Consistent marginals for the spin-½ Ising comb with a field along z and a field along x

Each cell n ∈ ℤ has spins aₙ and bₙ of length ½ (ħ = 1), and

H = Σₙ [−aˣₙaˣₙ₊₁ − 0.5 aˣₙbˣₙ − 0.75 (aᶻₙ + bᶻₙ) − 0.25 (aˣₙ + bˣₙ)].

Bound the ground-state energy per cell, e, by requiring a cluster's density matrix to look translation invariant.

Gaps and percentages come from the printed, rounded numbers, unless stated otherwise.

On the consecutive sites a₁, b₁, a₂, b₂, a₃ (written a₁…a₃), sharing each term equally among its copies gives

K = −(1/2) (aˣ₁aˣ₂ + aˣ₂aˣ₃) − (1/4) (aˣ₁bˣ₁ + aˣ₂bˣ₂ + aᶻ₁ + aᶻ₂ + aᶻ₃) − (3/8) (bᶻ₁ + bᶻ₂) − (1/12) (aˣ₁ + aˣ₂ + aˣ₃) − (1/8) (bˣ₁ + bˣ₂),

whose translates add up to H. The lowest of the 32 levels of K is −0.93572. So e ≥ −0.93572 (bounds are verified and rounded outwards). Averaged over translations, the true state has the same reduced density matrix (marginal) on a₁b₁a₂ and a₂b₂a₃, and minimizing ⟨K⟩ under that condition raises the bound to −0.92984. To see what matters, each row below requires one more operator to have the same mean on all its copies in the cluster. Each was picked for its gain and simplicity, from up to 13 tried at that step.

operator | copies' means in the previous optimal density matrix | e ≥ | part of the full gain so far | lost if only this row is dropped (from unrounded values)
aᶻₙ | 0.30, 0.24, 0.33 | −0.93155 | 71% | 44%
aˣₙ | 0.403, 0.399, 0.405 | −0.93034 | 91% | 27%
aʸₙbʸₙ | −0.025, −0.011 | −0.92991 | 99% | 7%

The multipliers of these conditions add terms that cancel between translates. Rounded, they give the certificate

K′ = −0.5 aˣ₁aˣ₂ − 0.5 aˣ₂aˣ₃ − 0.25 aˣ₁bˣ₁ − 0.25 aˣ₂bˣ₂ − 0.1 aᶻ₁ − 0.65 aᶻ₂ − 0.375 bᶻ₁ − 0.375 bᶻ₂ + 0.08 aˣ₁ − 0.51 aˣ₂ + 0.18 aˣ₃ − 0.125 bˣ₁ − 0.125 bˣ₂ − 0.06 aʸ₁bʸ₁ + 0.06 aʸ₂bʸ₂.

The lowest of the 32 levels of K′ is −0.93021. So e ≥ −0.93021. The last row's −0.92991 uses the multipliers before rounding, and the full −0.92984 uses all the conditions, in separate certificates.

On a₁…a₄, equal shares give −0.935213, and equal marginals on a₁…a₃ and a₂…a₄ give −0.929267.

operator | copies' means in the previous optimal density matrix | e ≥ | part of the full gain so far | lost if only this row is dropped (from unrounded values)
aᶻₙ | 0.31, 0.24, 0.24, 0.34 | −0.930624 | 77% | 33%
aˣₙ | 0.407, 0.405, 0.405, 0.409 | −0.930115 | 86% | 19%
aˣₙaˣₙ₊₁ | 0.179, 0.173, 0.180 | −0.929711 | 93% | 9%
aʸₙbʸₙ | −0.025, −0.012, −0.012 | −0.929284 | 99.7% | 7%

Rounded, the multipliers of these conditions give

K″ = −0.26 aˣ₁aˣ₂ − 0.5 aˣ₂aˣ₃ − 0.24 aˣ₃aˣ₄ − 0.17 aˣ₁bˣ₁ − 0.16 aˣ₂bˣ₂ − 0.17 aˣ₃bˣ₃ − 0.02 aᶻ₁ − 0.38 aᶻ₂ − 0.35 aᶻ₃ − 0.25 bᶻ₁ − 0.25 bᶻ₂ − 0.25 bᶻ₃ + 0.11 aˣ₁ − 0.24 aˣ₂ − 0.21 aˣ₃ + 0.09 aˣ₄ − 0.08 bˣ₁ − 0.09 bˣ₂ − 0.08 bˣ₃ − 0.05 aʸ₁bʸ₁ + 0.03 aʸ₂bʸ₂ + 0.02 aʸ₃bʸ₃.

The lowest of the 128 levels of K″ is −0.929452. So e ≥ −0.929452. The last row's −0.929284 uses the multipliers before rounding, and the full −0.929267 uses all the conditions, in separate certificates.

Matrix-product states of bond dimension χ give e ≤ −0.929184 (χ = 2) and −0.929185 (χ = 4 to 32). The best product state found has −0.925015, so the correlation energy is about 0.004170. The table's three lower bounds impose no condition, equal means for the terms of H, and equal marginals. The gap from the third to −0.929185 is given relative to the correlation energy.

best cluster tried of each length | states | no condition | terms of H | marginals | gap | time
a₁b₁a₂ | 8 | −0.9373 | −0.9359 | −0.9359 | 161% | 0.02 s
a₁…b₂ | 16 | −0.9358 | −0.9358 | −0.9358 | 159% | 0.02 s
a₁…a₃ | 32 | −0.93572 | −0.92987 | −0.92984 | 16% | 0.04 s
a₁…b₃ | 64 | −0.9342 | −0.92986 | −0.92983 | 15% | 0.07 s
a₁…a₄ | 128 | −0.935213 | −0.929283 | −0.929267 | 2.0% | 0.4 s
a₁…b₄ | 256 | −0.9338 | −0.929283 | −0.929267 | 2.0% | 5 s

Hence −0.929267 ≤ e ≤ −0.929185. The lower bound comes from the marginals on a₁…b₄, by a separate certificate that is not printed.

uncertified mean | optimum on 5 spins | on 8 | trial state
aˣₙaˣₙ₊₁ | 0.178 | 0.178 | 0.178
aˣₙbˣₙ | 0.113 | 0.114 | 0.114
aᶻₙ | 0.278 | 0.276 | 0.275
bᶻₙ | 0.428 | 0.428 | 0.427
aˣₙ | 0.408 | 0.412 | 0.413
bˣₙ | 0.256 | 0.257 | 0.258
aʸₙbʸₙ | −0.015 | −0.015 | −0.015

The optimum has entropy 0.01 bits on a₁…a₃ but 0.06 on a₁b₁a₂, a drop that no translation-invariant state can have. On a₁…b₄ the drop is 0.035 bits.

With coefficient g on O = aˣₙ + bˣₙ, equal marginals within a₁…a₄ and freshly optimized trial states with χ ≤ 16 give:

g | e ≥ | e ≤ | product state | gap | ⟨O⟩ at the optimum | in the trial state
−0.125 | −0.85273 | −0.85214 | −0.84375 | 7.0% | 0.538 | 0.549
−0.25 | −0.929267 | −0.929185 | −0.925015 | 2.0% | 0.669 | 0.670
−0.375 | −1.017832 | −1.017813 | −1.015410 | 0.79% | 0.743 | 0.743
−0.5 | −1.114048 | −1.114042 | −1.112544 | 0.40% | 0.794 | 0.794
−0.75 | −1.321511 | −1.321509 | −1.320839 | 0.30% | 0.860 | 0.860